A negative trion: a lower bound from the local energy, built term by term

Particles 1, 2 and 3 move with masses 1, 1 and 0.5 and charges −1, −1 and 1, and their centre of mass is at rest. The distances of 1 and 2 from 3 are a and b, and from each other u. Throughout, ∇² stands for Σ∇ᵢ²/mᵢ and ∇f·∇g for Σ∇ᵢf·∇ᵢg/mᵢ, summed over the moving particles. E is the ground-state energy. In units with ħ = 1, in which the Coulomb energy of unit charges at unit distance is 1,
  H = −∇²/2 + V, with V = −1/a − 1/b + 1/u.
A large variational calculation gives E ≈ −0.176344 (computed), and the continuum starts at −1/6. The task is to prove a lower bound without a basis set.

Use Hylleraas's coordinates s = a + b, t = a − b and u. Let p = ab, and let c = (a² + b² − u²)/(2ab) be the cosine of the angle at 3. So V = 1/u − s/p, and the configurations are |t| ≤ u ≤ s. The lowest state is unique and has no nodes, so it is a function of s, t and u that is even in t. With Δ = ∇²,
  |∇s|² = 6 + 4c, |∇t|² = 6 − 4c, |∇u|² = 2, ∇s·∇t = 0, ∇s·∇u = s(1 − c)/u, ∇t·∇u = t(1 + c)/u, Δs = 6s/p, Δt = −6t/p, Δu = 4/u.

The local energy of φ = exp(−S) is
  W = Hφ/φ = V + ΔS/2 − |∇S|²/2.
For any state ψ of this form, integration by parts gives ⟨ψ|H − W|ψ⟩ = ∫|∇ψ − ψ∇φ/φ|²/2 ≥ 0, so E ≥ inf W (Barta's inequality). Here S must be finite inside the region. It may have cusps, but no kink across a surface, which would add a delta function to W. W is concave in the coefficients of S, so optimizing them is a convex problem with one constraint for each configuration, and only a few constraints are active. Adding a multiple of f to S changes W at the rate Δf/2 − ∇S·∇f. It can raise the best bound by at most its coefficient times the sum of these rates, weighted by the active constraints' Lagrange multipliers. Limits are for ε → 0⁺. Where W diverges, the constraint is that its leading coefficient is not negative, and the rates are those of that coefficient. The rates use the printed coefficients. Multipliers and optimized values are only computed. The multipliers add up to 1, apart from those where W diverges, and negligible ones are left out. “Proved” means that W ≥ the bound, with its denominators cleared, was verified rigorously for all configurations by Bernstein subdivision. Proved bounds are rounded down, and the gaps and their percentages come from the bounds and E as printed.

Start with S = αs + βu, for which
  W = (2β + 1)/u − 3α² − β² − αβs(1 − c)/u + (3α − 1)s/p − 2α²c.
With β = 0 and α = 0.334, E ≥ −0.56 is proved, which leaves a gap of 0.38 to the computed E.
At the optimum, the active constraints are:
  (1) s = 2/ε, t = 1/ε, u = 1/ε (both far away, in line on the same side of 3): W → −5α² − β², multiplier 1
  (2) s = 10 + ε, t = 10, u = 10 (particle 2 at 3, in line on the same side of 3): εW → 6α − 2, multiplier 0.56

Each new term comes from a scan of simple ones, with constants sized from the variational wave function. Every candidate in turn is added, with all the coefficients roughly optimized, and one is picked by how much of the gap it closes, with a penalty for a long Δf. The other candidates shown are sampled afterwards, favouring those that gain, but leaving out any that beat it or nearly tie. Pairs of the candidates shown are tried too, though some may be skipped. A pair is kept only if it looks clearly better than those tried that include the term picked and have no tiny coefficient. The search also tries dropping a term that it added earlier, or changing any constant in it. These tries are reported only when they are adopted.

Round 1. About 100 candidates are tried for a term γf, including these:
  f = ln(10 + a) + ln(10 + b), Δf = 6/(a(10 + a)) − 3/(10 + a)² + 6/(b(10 + b)) − 3/(10 + b)².
  f = t²/(50 + u²), Δf = 4(3 − 2c)/(50 + u²) − 12t²/(p(50 + u²)) − 4t²(5 + 2c)/(50 + u²)² + 16t²u²/(50 + u²)³.
  f = t⁴/s³, Δf = 24t²(3 − 2c)/s³ + 24t⁴(3 + 2c)/s⁵ − 42t⁴/(s³p).
  f = ln(20 + a) + ln(20 + b), Δf = 6/(a(20 + a)) − 3/(20 + a)² + 6/(b(20 + b)) − 3/(20 + b)².
With all the coefficients optimized again:
  f | rates at (1), (2) | weighted sum | best γ | bound
  ln(10 + a) + ln(10 + b) | 0, 0.6 | 0.34 | 4.4 | −0.29
  t²/(50 + u²) | 0, −0.8 | −0.45 | no gain (meaning under about 1% of what is left to gain)
  t⁴/s³ | 0.63, −42 | −23 | −0.0078 | −0.48
  ln(20 + a) + ln(20 + b) | 0, 0.3 | 0.17 | 9.2 | −0.31
Keep ln(10 + a) + ln(10 + b), so that S = αs + βu + γ(ln(10 + a) + ln(10 + b)).
With γ = 4.4, β = 0.1 and α = −0.05, E ≥ −0.295 is proved, which leaves a gap of 0.12.
At the optimum, the active constraints are:
  (1) s = 11.6, t = 8.5, u = 8.5 (in line on the same side of 3): multiplier 0.76
  (2) s = 1/ε + 3.7, t = 1/ε, u = 1/ε + 3.7 (particle 1 far away, in line on opposite sides of 3): multiplier 0.24
Constraint (1) lies on u = t, where
  W = (2β + 1)/t + 6γ/((10 + 0.5s + 0.5t)(s + t)) − 3γ/(2(10 + 0.5s + 0.5t)²) + 12γ/((20 + s − t)(s − t)) − 6γ/(20 + s − t)² + 4(3α − 1)s/(s² − t²) − (β + 0.5γ/(10 + 0.5s + 0.5t) − γ/(20 + s − t))² − 5(α + 0.5γ/(10 + 0.5s + 0.5t) + γ/(20 + s − t))².

Round 2. About 100 candidates are tried for a term δf, including these:
  f = ln(100 + s²), Δf = 4(3 + 2c)/(100 + s²) + 12s²/(p(100 + s²)) − 8s²(3 + 2c)/(100 + s²)².
  f = t⁴/s³.
  f = t²/u, Δf = −4t²(1 + c)/u³ + 12/u − 12t²/(up) − 8c/u.
  f = st²/(s² + t²), Δf = 4s(s⁶ − 21s⁴t² + 4s⁴u² − 13s²t⁴ − 16s²t²u² + 9t⁶ + 12t⁴u²)/((s² + t²)³(s² − t²)).
  f = ln(100 + t²), Δf = 4(3 − 2c)/(100 + t²) − 12t²/(p(100 + t²)) + 8t²(2c − 3)/(100 + t²)².
With all the coefficients optimized again:
  f | rates at (1), (2) | weighted sum | best δ | bound
  ln(100 + s²) | −0.033, 0 | −0.025 | −1.0 | −0.277
  t⁴/s³ | −0.36, −2.5 | −0.87 | −0.011 | −0.288
  t²/u | −3.5, 0.94 | −2.4 | −0.046 | −0.216
  st²/(s² + t²) | −1.1, 0.12 | −0.81 | −0.067 | −0.244
  ln(100 + t²) | −0.16, 0 | −0.12 | −0.65 | −0.233
Keep t²/u, so that S = αs + βu + γ(ln(10 + a) + ln(10 + b)) + δt²/u.
With δ = −0.047, γ = 1.6, β = 0.04 and α = 0.124, E ≥ −0.218 is proved, which leaves a gap of 0.042.
At the optimum, the active constraints are:
  (1) s = 12.6, t = 7.3, u = 9.5 (73° apart as seen from 3): multiplier 0.98
  (2) s = 1, t = 0, u = 1 (in line on opposite sides of 3): multiplier 0.02
Constraint (2) lies on s = u, t = 0, where
  W = (12α + 2β + 10δ − 3)/u + 12γ/(u(10 + 0.5u)) − 3γ/(10 + 0.5u)² − (α + β + γ/(10 + 0.5u))².

Round 3. About 100 candidates are tried for a term ηf, including these:
  f = u²/(5 + s)², Δf = 12/(5 + s)² + 8s(c − 1)/(5 + s)³ − 12su²/(p(5 + s)³) + 12u²(3 + 2c)/(5 + s)⁴.
  f = t²/(3 + u), Δf = 4(3 − 2c)/(3 + u) − 12t²/(p(3 + u)) − 4t²(2 + c)/(u(3 + u)²) + 4t²/(3 + u)³.
  f = ln(100 + t²).
  f = u³/(5 + s)³, Δf = 24u/(5 + s)³ + 18su(c − 1)/(5 + s)⁴ − 18su³/(p(5 + s)⁴) + 24u³(3 + 2c)/(5 + s)⁵.
  f = u³/(50 + s)³, Δf = 24u/(50 + s)³ + 18su(c − 1)/(50 + s)⁴ − 18su³/(p(50 + s)⁴) + 24u³(3 + 2c)/(50 + s)⁵.
  f = t⁴/s³.
With all the coefficients optimized again:
  f | rates at (1), (2) | weighted sum | best η | bound
  u²/(5 + s)² | 0.027, −0.0061 | 0.026 | 0.61 | −0.207
  t²/(3 + u) | −0.15, 2.5 | −0.097 | −0.028 | −0.214
  ln(100 + t²) | −0.032, 0.1 | −0.029 | −0.14 | −0.213
  u³/(5 + s)³ | 0.030, 0.0081 | 0.030 | 0.48 | −0.205
  u³/(50 + s)³ | 0.00022, 0.000068 | 0.00022 | 2.9 | −0.216
  t⁴/s³ | 0.90, 0 | 0.88 | 0.0056 | −0.212
Keep u³/(5 + s)³, so that S = αs + βu + γ(ln(10 + a) + ln(10 + b)) + δt²/u + ηu³/(5 + s)³.
With η = 0.5, δ = −0.047, γ = 1.6, β = −0.01 and α = 0.135, E ≥ −0.206 is proved, which leaves a gap of 0.030.
At the optimum, the active constraints are:
  (1) s = 14.1, t = 7.6, u = 9.6 (59° apart as seen from 3): multiplier 0.777
  (2) s = 9.9, t = 7.3, u = 9.9 (in line on opposite sides of 3): multiplier 0.15
  (3) s = 3.7, t = 0, u = 3.7 (in line on opposite sides of 3): multiplier 0.07
  (4) s = 1/ε + 7, t = 1/ε, u = 1/ε (particle 1 far away, in line on the same side of 3): multiplier 0.003
Constraint (4) lies on s = 1/ε + ℓ, t = 1/ε, u = 1/ε for some ℓ, where
  W → 2(3α − 6δ − 1)/ℓ + 6γ/(ℓ(10 + 0.5ℓ)) − 3γ/(2(10 + 0.5ℓ)²) − (β + δ − 0.5γ/(10 + 0.5ℓ))² − 5(α + 0.5γ/(10 + 0.5ℓ))².

Round 4. About 90 candidates are tried for a term ζf, including these:
  f = t²/(s + u), Δf = 4(3 − 2c)/(s + u) − 12t²/(p(s + u)) − 4t²(2 + c)/(u(s + u)²) − 6st²/(p(s + u)²) + 4st²(1 − c)/(u(s + u)³) + 8t²(2 + c)/(s + u)³.
  f = su²/(100 + s² + t²).
  f = u/(5 + s), Δf = 4/(u(5 + s)) + 2s(c − 1)/(u(5 + s)²) − 6su/(p(5 + s)²) + 4u(3 + 2c)/(5 + s)³.
  f = ln(1 + s − u), Δf = −4/(u(1 + s − u)) + 6s/(p(1 + s − u)) − 4(2 + c)/(1 + s − u)² + 2s(1 − c)/(u(1 + s − u)²).
With all the coefficients optimized again:
  f | rates at (1), (2), (3), (4) | weighted sum | best ζ | bound
  t²/(s + u) | 0.040, −0.41, 1.4, −0.41 | 0.066 | 0.025 | −0.2040
  su²/(100 + s² + t²) | 0.090, 0.17, 0.35, 0.54 | 0.12 | 0.060 | −0.2015
  u/(5 + s) | 0.030, −0.12, −0.15, 0 | −0.0052 | no gain
  ln(1 + s − u) | −0.27, 2.5, 2.7, −0.26 | 0.35 | 0.0067 | −0.2037
Keep su²/(100 + s² + t²), so that S = αs + βu + γ(ln(10 + a) + ln(10 + b)) + δt²/u + ηu³/(5 + s)³ + ζsu²/(100 + s² + t²).
With ζ = 0.06, η = 0.6, δ = −0.04, γ = 1.4, β = −0.043 and α = 0.151, E ≥ −0.203 is proved, which leaves a gap of 0.027.
At the optimum, the active constraints are:
  (1) s = 13.4, t = 7.3, u = 9 (56° apart as seen from 3): multiplier 0.754
  (2) s = 15.9, t = 12.1, u = 15.9 (in line on opposite sides of 3): multiplier 0.24
  (3) s = 1/ε + 10, t = 1/ε, u = 1/ε (particle 1 far away, in line on the same side of 3): multiplier 0.006
  (4) s = ε, t = 0, u = ε (both at 3, in line on opposite sides of 3): εW → 12α + 2β + 6γ/5 + 10δ − 3, multiplier 0.016

Round 5. About 70 candidates are tried for a term κf, including these:
  f = u²/(20 + s), Δf = 12/(20 + s) + 4s(c − 1)/(20 + s)² − 6su²/(p(20 + s)²) + 4u²(3 + 2c)/(20 + s)³.
  f = t²/(5 + s)², Δf = 4(3 − 2c)/(5 + s)² − 12t²/(p(5 + s)²) − 12st²/(p(5 + s)³) + 12t²(3 + 2c)/(5 + s)⁴.
  f = ln(50 + s), Δf = 6s/(p(50 + s)) − 2(3 + 2c)/(50 + s)².
  f = ln(5 + s), Δf = 6s/(p(5 + s)) − 2(3 + 2c)/(5 + s)².
With all the coefficients optimized again:
  f | rates at (1), (2), (3), (4) | weighted sum | best κ | bound
  u²/(20 + s) | 0.162, −0.625, 1.78, 0 | −0.017 | no gain
  t²/(5 + s)² | 0.016, −0.024, 0, 0 | 0.0063 | 0.23 | −0.2005
  ln(50 + s) | −0.0109, 0.0181, 0, 0.24 | −0.000035 | no gain
  ln(5 + s) | −0.046, 0.056, 0, 2.4 | 0.017 | 0.44 | −0.1975
Keep ln(5 + s), so that S = αs + βu + γ(ln(10 + a) + ln(10 + b)) + δt²/u + ηu³/(5 + s)³ + ζsu²/(100 + s² + t²) + κ ln(5 + s).
With κ = 0.4, ζ = 0.1, η = 0.5, δ = −0.046, γ = 0.34, β = −0.073 and α = 0.189, E ≥ −0.199 is proved, which leaves a gap of 0.023.
At the optimum, the active constraints are:
  (1) s = 10, t = 5.1, u = 7.1 (70° apart as seen from 3): multiplier 0.69
  (2) s = 18.3, t = 14.6, u = 18.3 (in line on opposite sides of 3): multiplier 0.19
  (3) s = 1/ε + 17, t = 1/ε, u = 1/ε (particle 1 far away, in line on the same side of 3): multiplier 0.11
  (4) s = 1/ε² + 1/ε, t = 1/ε, u = 1/ε (both far away, in line on the same side of 3): W → −5α² − β² − 2βδ − δ², multiplier 0.007
  (5) s = 1, t = 0, u = 1 (in line on opposite sides of 3): multiplier 0.003

Round 6. About 60 candidates are tried for a term νf, including these:
  f = su, Δf = 2s(3 − c)/u + 6su/p. It makes ε²W → −ν² at s = 1/ε + 10, t = 0, u = 10, so ν = 0.
  f = u/(5 + s)², Δf = 4/(u(5 + s)²) + 4s(c − 1)/(u(5 + s)³) − 12su/(p(5 + s)³) + 12u(3 + 2c)/(5 + s)⁴.
  f = t²/(30 + u)², Δf = 4(3 − 2c)/(30 + u)² − 12t²/(p(30 + u)²) − 8t²(2 + c)/(u(30 + u)³) + 12t²/(30 + u)⁴.
  f = ln(1000 + s² + t²), Δf = 32(2250 + s² + t² + u²)/(1000 + s² + t²)².
  f = t²/(3 + u).
  f = t²/(5 + s)³, Δf = 4(3 − 2c)/(5 + s)³ − 12t²/(p(5 + s)³) − 18st²/(p(5 + s)⁴) + 24t²(3 + 2c)/(5 + s)⁵.
With all the coefficients optimized again:
  f | rates at (1), (2), (3), (4), (5) | weighted sum | best ν | bound
  u/(5 + s)² | 0.0033, −0.0043, 0, 0, −0.078 | 0.0012 | 3.2 | −0.1953
  t²/(30 + u)² | −0.00064, 0.0038, 0, 0, 0.010 | 0.00031 | no gain
  ln(1000 + s² + t²) | 0.0029, 0.030, 0, 0, 0.035 | 0.0078 | 0.76 | −0.1941
  t²/(3 + u) | −0.10, 0.46, −0.55, 0.24, 2.5 | −0.033 | −0.027 | −0.1970
  t²/(5 + s)³ | 0.0016, −0.0019, 0, 0, 0.046 | 0.00088 | 1.6 | −0.1963
Keep ln(1000 + s² + t²), so that S = αs + βu + γ(ln(10 + a) + ln(10 + b)) + δt²/u + ηu³/(5 + s)³ + ζsu²/(100 + s² + t²) + κ ln(5 + s) + ν ln(1000 + s² + t²).
With ν = 0.8, κ = 0.6, ζ = 0.11, η = 0.6, δ = −0.053, γ = 0.1, β = −0.095 and α = 0.1845, E ≥ −0.1948 is proved, which leaves a gap of 0.018.
At the optimum, the active constraints are:
  (1) s = 12.3, t = 6.3, u = 8.1 (58° apart as seen from 3): multiplier 0.758
  (2) s = 19.7, t = 17.3, u = 19.7 (in line on opposite sides of 3): multiplier 0.16
  (3) s = 1/ε + 40, t = 1/ε, u = 1/ε + 40 (particle 1 far away, in line on opposite sides of 3): multiplier 0.06
  (4) s = 1/ε² + 1/ε, t = 1/ε, u = 1/ε (both far away, in line on the same side of 3): W → −5α² − β² − 2βδ − δ², multiplier 0.01
  (5) s = 1, t = 0, u = 1 (in line on opposite sides of 3): multiplier 0.01
  (6) s = 14, t = 0, u = 14 (in line on opposite sides of 3): multiplier 0.002
Constraint (3) lies on s = 1/ε + ℓ, t = 1/ε, u = 1/ε + ℓ for some ℓ, where
  W → (6α − 12δ + 3ζ − 2)/ℓ + 6γ/(ℓ(10 + 0.5ℓ)) − 3γ/(2(10 + 0.5ℓ)²) − (α + β − δ + ζ + 0.5γ/(10 + 0.5ℓ))² − 5(2δ − 0.5ζ − 0.5γ/(10 + 0.5ℓ))².

Round 7. The term ln(10 + a) + ln(10 + b) now adds little, as the others alone can reach −0.1948.
Drop it, so that S = αs + βu + δt²/u + ηu³/(5 + s)³ + ζsu²/(100 + s² + t²) + κ ln(5 + s) + ν ln(1000 + s² + t²).
With ν = 0.8, κ = 0.65, ζ = 0.1, η = 0.5, δ = −0.0548, β = −0.08 and α = 0.186, E ≥ −0.1956 is proved, which leaves a gap of 0.019.
At the optimum, the active constraints are:
  (1) s = 11.6, t = 5.7, u = 7.8 (64° apart as seen from 3): multiplier 0.739
  (2) s = 1/ε² + 1/ε, t = 1/ε², u = 1/ε² + 1/ε (both far away, in line on opposite sides of 3): W → −α² − 2αβ + 2αδ − 2αζ − β² + 2βδ − 2βζ − 21δ² + 12δζ − 9ζ²/4, multiplier 0.12
  (3) s = 22.9, t = 21.8, u = 22.9 (in line on opposite sides of 3): multiplier 0.08
  (4) s = 1/ε² + 1/ε, t = 1/ε, u = 1/ε (both far away, in line on the same side of 3): W → −5α² − β² − 2βδ − δ², multiplier 0.05
  (5) s = 1, t = 0, u = 1 (in line on opposite sides of 3): multiplier 0.009
  (6) s = 3.2, t = 0, u = 2.4 (97° apart as seen from 3): multiplier 0.002

Round 8. About 60 candidates are tried for a term γf, including these:
  f = u²/(5 + s)².
  f = ln(10 + s + u), Δf = 4/(u(10 + s + u)) + 6s/(p(10 + s + u)) − 4(2 + c)/(10 + s + u)² + 2s(c − 1)/(u(10 + s + u)²).
  f = t²/(50 + s)², Δf = 4(3 − 2c)/(50 + s)² − 12t²/(p(50 + s)²) − 12st²/(p(50 + s)³) + 12t²(3 + 2c)/(50 + s)⁴.
  f = t²u/(50 + s)², Δf = 4t²(2 + c)/(u(50 + s)²) + 4u(3 − 2c)/(50 + s)² − 12t²u/(p(50 + s)²) + 4st²(c − 1)/(u(50 + s)³) − 12st²u/(p(50 + s)³) + 12t²u(3 + 2c)/(50 + s)⁴.
With all the coefficients optimized again:
  f | rates at (1), (2), (3), (4), (5), (6) | weighted sum | best γ | bound
  u²/(5 + s)² | 0.037, 0, −0.27, 0, 0.0023, 0.014 | 0.0058 | 1.1 | −0.1916
  ln(10 + s + u) | −0.0198, 0, 0.0788, 0, 1.06, 0.162 | 0.0015 | 0.66 | −0.1939
  t²/(50 + s)² | 0.00022, 0, −0.043, 0, 0.0038, 0.0023 | −0.0032 | −1.9 | −0.1931
  t²u/(50 + s)² | 0.0054, 3.7, −1.0, 0, 0.0038, 0.0055 | 0.37 | 0.0032 | −0.1939
Keep u²/(5 + s)², so that S = αs + βu + δt²/u + ηu³/(5 + s)³ + ζsu²/(100 + s² + t²) + κ ln(5 + s) + ν ln(1000 + s² + t²) + γu²/(5 + s)².
With γ = 1, ν = 1, κ = 0.9, ζ = 0.12, η = −0.17, δ = −0.055, β = −0.134 and α = 0.177, E ≥ −0.1924 is proved, which leaves a gap of 0.016.

In all, S = 0.177s − 0.134u − 0.055t²/u − 0.17u³/(5 + s)³ + 0.12su²/(100 + s² + t²) + 0.9 ln(5 + s) + ln(1000 + s² + t²) + u²/(5 + s)²
gives E ≥ −0.1924. The gap is 4.2% of the first one, and 170% of the binding energy. Optimized, all the terms give −0.1916, and leaving out one that was added earlier would give:
  without t²/u: −0.285
  without u³/(5 + s)³: −0.1918
  without su²/(100 + s² + t²): −0.212
  without ln(5 + s): −0.357
  without ln(1000 + s² + t²): −0.199